Certified bond orders and charges of a C₉H₉ anion with one heptagon in the Hubbard model

The neutral parent is C₉H₉, with the SMILES [CH2]C1=CC=CC(=C)C=C1. Its nine carbons, numbered in that order, have one π orbital each, and the nine bonds are 1–2–…–7, 8–9, 2–9 and 6–8. The Hamiltonian is H = −t Σ hᵢⱼ + U Σ nᵢ↑nᵢ↓, where hᵢⱼ = Σσ (c†ᵢσ cⱼσ + h.c.) hops along a bond. Here t = 1 and U = 4, so energies are in units of t.

Consider the lowest state of this finite lattice model with 10 π electrons and total spin S = Sᶻ = 0, or the equal mixture if there are several. We bound its expectation values of 12 local operators X, such as h₈₉, n₃, n₈↑n₈↓ and S₈·S₉. A bond's order is ⟨hᵢⱼ⟩/2.

Bounds are rounded outwards (lower ones down, upper ones up). Ratios and percentages come from the printed numbers.

The Hückel levels are −2.152, −1.618, −1.268, −0.421, 0, 0.618, 0.896, 1.945 and 2, so 10 free electrons close a shell below a gap of 0.618. Atom by atom, the frontier orbitals are (0.50, 0, −0.50, 0, 0.50, 0, −0.50, 0, 0) at 0 and (0.32, −0.20, 0.32, 0, −0.32, 0.20, −0.32, 0.51, −0.51) at 0.618. A Lanczos vector of spin 0 over 15,876 determinants shows that the lowest singlet has ⟨H⟩ ≤ −2.1780, against −0.9596 for the best determinant found, a correlation energy of 1.2184. So that singlet's ⟨X⟩ lies between the least and greatest values over all moments that obey its ceiling on ⟨H⟩, make ⟨A†B⟩ a positive semidefinite matrix, and have ⟨A†Z⟩ = 0 for Z = Σnᵢ − 10 and the total Sᶻ and S⁺. They are also invariant under spin rotations and the symmetry (1↔7, 2↔6, 3↔5, 8↔9). A and B run over 1, cᵢσ, nᵢ, nᵢ↑nᵢ↓, cᵢ↑cᵢ↓ and the spins Sᵢ and the families below, together with adjoints, spin-rotated images and i ↔ j.

level | added | moments | ⟨H⟩ ≥ | room under the ceiling | room/correlation energy | seconds for all X
1 | nᵢ↓cᵢ↑ on the 9 atoms | 202 | −3.2134 | 1.0354 | 85% | 1.7
2 | Sᶻᵢcⱼ↑ + S⁻ᵢcⱼ↓ on the 9 bonds; Sᶻᵢcₖ↑ + S⁻ᵢcₖ↓ on the 11 pairs i, k two bonds apart | 797 | −2.5264 | 0.3484 | 29% | 13
3 | nᵢcⱼ↑ on the 9 bonds; c†ᵢσ cⱼσ′ and cᵢσ cⱼσ′ on the 9 bonds; c†ⱼ↓cᵢ↑cᵢ↓ on the 9 bonds | 1894 | −2.4022 | 0.2242 | 18% | 110
4 | stationarity conditions, ⟨[H, A†B]⟩ = 0, true of any eigenstate, for A and B of the form cᵢ↑ or nᵢ↓cᵢ↑ | 1894 | −2.3901 | 0.2121 | 17% | 120

Each end of each interval on ⟨X⟩ has its own verified certificate.

X | free electrons | level 1 | level 2 | level 3 | level 4 | symmetry-averaged trial state
h₁₂ | 1.467 | [0.11, 1.77] | [0.53, 1.53] | [0.634, 1.458] | [0.752, 1.299] | 1.166
h₂₃ | 0.995 | [−0.04, 1.58] | [0.37, 1.32] | [0.499, 1.234] | [0.574, 1.094] | 0.824
h₂₉ | 0.848 | [−0.06, 1.61] | [0.27, 1.29] | [0.377, 1.205] | [0.483, 1.071] | 0.711
h₃₄ | 1.323 | [0.17, 1.42] | [0.61, 1.35] | [0.715, 1.305] | [0.844, 1.189] | 1.105
h₈₉ | 1.651 | [−0.37, 1.94] | [0.42, 1.75] | [0.580, 1.657] | [0.719, 1.417] | 1.268
h₈₉ − h₂₉ | 0.803 | [−1.60, 1.79] | [−0.65, 1.32] | [−0.450, 1.154] | [−0.248, 0.900] | 0.557
n₃ | 1.203 | [0.77, 1.53] | [0.92, 1.38] | [0.961, 1.346] | [1.035, 1.262] | 1.182
n₈ | 0.978 | [0.79, 1.52] | [0.91, 1.33] | [0.946, 1.287] | [1.002, 1.235] | 1.046
n₃↑n₃↓ | 0.362 | [0.00, 0.55] | [0.04, 0.41] | [0.070, 0.382] | [0.111, 0.314] | 0.243
n₈↑n₈↓ | 0.239 | [0.00, 0.52] | [0.03, 0.37] | [0.051, 0.329] | [0.091, 0.286] | 0.136
S₂·S₉ | −0.067 | [−0.69, 0.69] | [−0.41, 0.08] | [−0.355, 0.040] | [−0.322, 0.027] | −0.121
S₈·S₉ | −0.256 | [−0.75, 0.75] | [−0.66, 0.07] | [−0.623, −0.025] | [−0.565, −0.054] | −0.456

Level 4 proves that atom 3 has a negative π charge and that atom 8 has a negative π charge. No level proves that bond 8–9 has a higher order than 2–9, that the interaction lowers ⟨n₈↑n₈↓⟩ or that the interaction lowers ⟨S₈·S₉⟩, as in the trial state. Subtracting level 4's intervals of h₈₉ and h₂₉ would give [−0.352, 0.934], 1.12 times as wide as bounding the difference itself. Stationarity narrows the intervals by 12% for S₂·S₉ up to 42% for h₃₄.

A worse trial state raises the ceiling. At level 3 the interval for h₂₉ then grows like this:

ceiling raised by | room | interval | width/√room
0 | 0.2242 | [0.377, 1.205] | 1.7
0.2 | 0.4242 | [0.215, 1.337] | 1.7
0.7 | 0.9242 | [−0.062, 1.552] | 1.7
3 | 3.2242 | [−0.807, 1.968] | 1.5

From the first row to the third, the width goes as the room to the power 0.47, near the ½ expected if the least energy at fixed ⟨X⟩ is quadratic in ⟨X⟩.